Bounds along a uniform stretch of He₃H₂⁶⁺ (trigonal bipyramid)

Two electrons move in the continuum around fixed nuclei: H(1) and H(2) are the poles of a trigonal bipyramid with every edge R, and He(1), He(2) and He(3) go round its equator. In atomic units Ĥ = h₁ + h₂ + 1/r₁₂ + 24.6123…/R, with h = −∇²/2 − 1/r_H(1) − 1/r_H(2) − 2/r_He(1) − 2/r_He(2) − 2/r_He(3), and the last term of Ĥ is the Coulomb energy among the centres. A third electron is also added, with its own h and repulsions. The point group is D3h, with H(1) at (0, 0, 0.82)R and He(1) at (0.58, 0, 0)R and the others placed by symmetry. Enclose the lowest singlet, triplet, doublet and quartet at R = 0.8, 1.5 and 2.5, and the two-electron levels between those sizes.

Bounds are rounded outwards (lower ones down, upper ones up), with a²L rounded down and the tangents' coefficients up. Gaps come from the printed numbers.

Certified lower bounds on the lowest few levels of h are:

R | 1a₁′ | 1e′ | 1a₂″ | 2a₁′
0.8 | −10.625 | −6.711 | −6.267 | −4.435
1.5 | −6.787 | −5.416 | −4.596 | −3.623
2.5 | −4.679 | −4.323 | −3.298 | −3.091

The electrons' repulsion is positive, so filling those levels gives a lower bound, called bare. Bazley's bound restores part of the repulsion, by the Cauchy–Schwarz inequality 1/r₁₂ ≥ (Q r₁₂ Q)⁻¹ on a set Q of orbital pairs. Correlated Gaussians give the upper bound. If that lies below Bazley's bound ρ on the next level of the same symmetry (or a later one, if several are treated together), their residual, weighted by the inverse kinetic energy, gives a third lower bound (Temple and Lehmann). The lowest singlet has no node and so is totally symmetric, while for other spins the lower bounds are taken over every symmetry and Gaussians are tried in the likeliest. The leading configurations' weights are uncertified. These first tables omit the Coulomb energy among the centres, and give in brackets the gap to the upper bound as a share of the trial function's mean electron repulsion W.

R | lowest singlet found | W | bare | Bazley | ρ | best enclosure
0.8 | ¹A₁′ (1a₁′)² 99% | 1.500 | −21.250 | −19.781 (7.3%) | −14.206 | [−19.6718082, −19.6717972] (0.00073%)
1.5 | ¹A₁′ (1a₁′)² 97% | 0.911 | −13.574 | −12.635 (4.8%) | −9.921 | [−12.591836, −12.591644] (0.021%)
2.5 | ¹A₁′ (1a₁′)² 90%, (1e′)² 9% | 0.511 | −9.358 | −8.787 (3.5%) | −7.797 | [−8.769806, −8.769295] (0.10%)

R | lowest triplet found | W | bare | Bazley | ρ | best enclosure
0.8 | ³E′ 1a₁′ 1e′ over 99% | 1.011 | −17.336 | −16.339 (3.9%) | −13.408 | [−16.300036, −16.299897] (0.014%)
1.5 | ³E′ 1a₁′ 1e′ over 99% | 0.679 | −12.203 | −11.524 (2.6%) | −9.409 | [−11.507095, −11.506449] (0.095%)
2.5 | ³E′ 1a₁′ 1e′ over 99% | 0.433 | −9.002 | −8.568 (2.3%) | −6.986 | [−8.558715, −8.558189] (0.12%)

R | lowest doublet found | W | bare | Bazley | ρ | best enclosure
0.8 | ²E′ | 3.596 | −27.961 | −24.357 (6.0%) | −21.889 | [−24.1647, −24.1403] (0.68%)
1.5 | ²E′ | 2.356 | −18.990 | −16.551 (4.2%) | −15.306 | [−16.4956, −16.4526] (1.8%)
2.5 | ²E′ | 1.358 | −13.681 | −12.160 (2.8%) | −11.626 | [−12.160, −12.1218] (2.8%)

R | lowest quartet found | W | bare | Bazley | ρ | best enclosure
0.8 | ⁴A₂′ | 2.887 | −24.047 | −21.143 (3.5%) | −18.519 | [−21.04761, −21.04065] (0.24%)
1.5 | ⁴A₂′ | 1.973 | −17.619 | −15.626 (2.4%) | −13.589 | [−15.58201, −15.57841] (0.18%)
2.5 | ⁴A₂′ | 1.261 | −13.325 | −12.055 (2.0%) | −10.472 | [−12.03065, −12.02919] (0.12%)

R | triplet − singlet with Bazley's bounds | with the best
0.8 | [3.3327972, 3.481103] | [3.3717612, 3.3719112]
1.5 | [1.067644, 1.128551] | [1.084549, 1.085387]
2.5 | [0.201295, 0.228811] | [0.210580, 0.211617]

Scaling lengths by R turns R²Ĥ into a kinetic energy plus R times a fixed potential, so for the total energy R²E is concave. At each size a, adding the centres' unrounded energy gives totals L ≤ E ≤ U. Chords of a²L bound R²E from below, and the trial function, of kinetic energy T, gives the tangent a²T + a(U − T)R from above. U is raised by 0.0001, which covers the rounding of T for R ≥ a/2.

a | singlet [L, U] | T | a²L | tangent | halfway to the next size
0.8 | [11.0936, 11.0938] | 6.4046 | 7.0999 | 4.0990 + 3.7514R | E(1.15) ∈ [5.93, 6.33]
1.5 | [3.8164, 3.8168] | 3.3912 | 8.5869 | 7.6302 + 0.6384R | E(2) ∈ [1.91, 2.23]
2.5 | [1.0751, 1.0758] | 3.0420 | 6.7193 | 19.0125 − 4.9155R | —

a | triplet [L, U] | T | a²L | tangent | halfway to the next size
0.8 | [14.4654, 14.4657] | 7.8872 | 9.2578 | 5.0479 + 5.2628R | E(1.15) ∈ [7.66, 8.31]
1.5 | [4.9011, 4.9019] | 4.8048 | 11.0274 | 10.8108 + 0.1457R | E(2) ∈ [2.38, 2.78]
2.5 | [1.2862, 1.2869] | 3.7903 | 8.0387 | 23.6894 − 6.2585R | —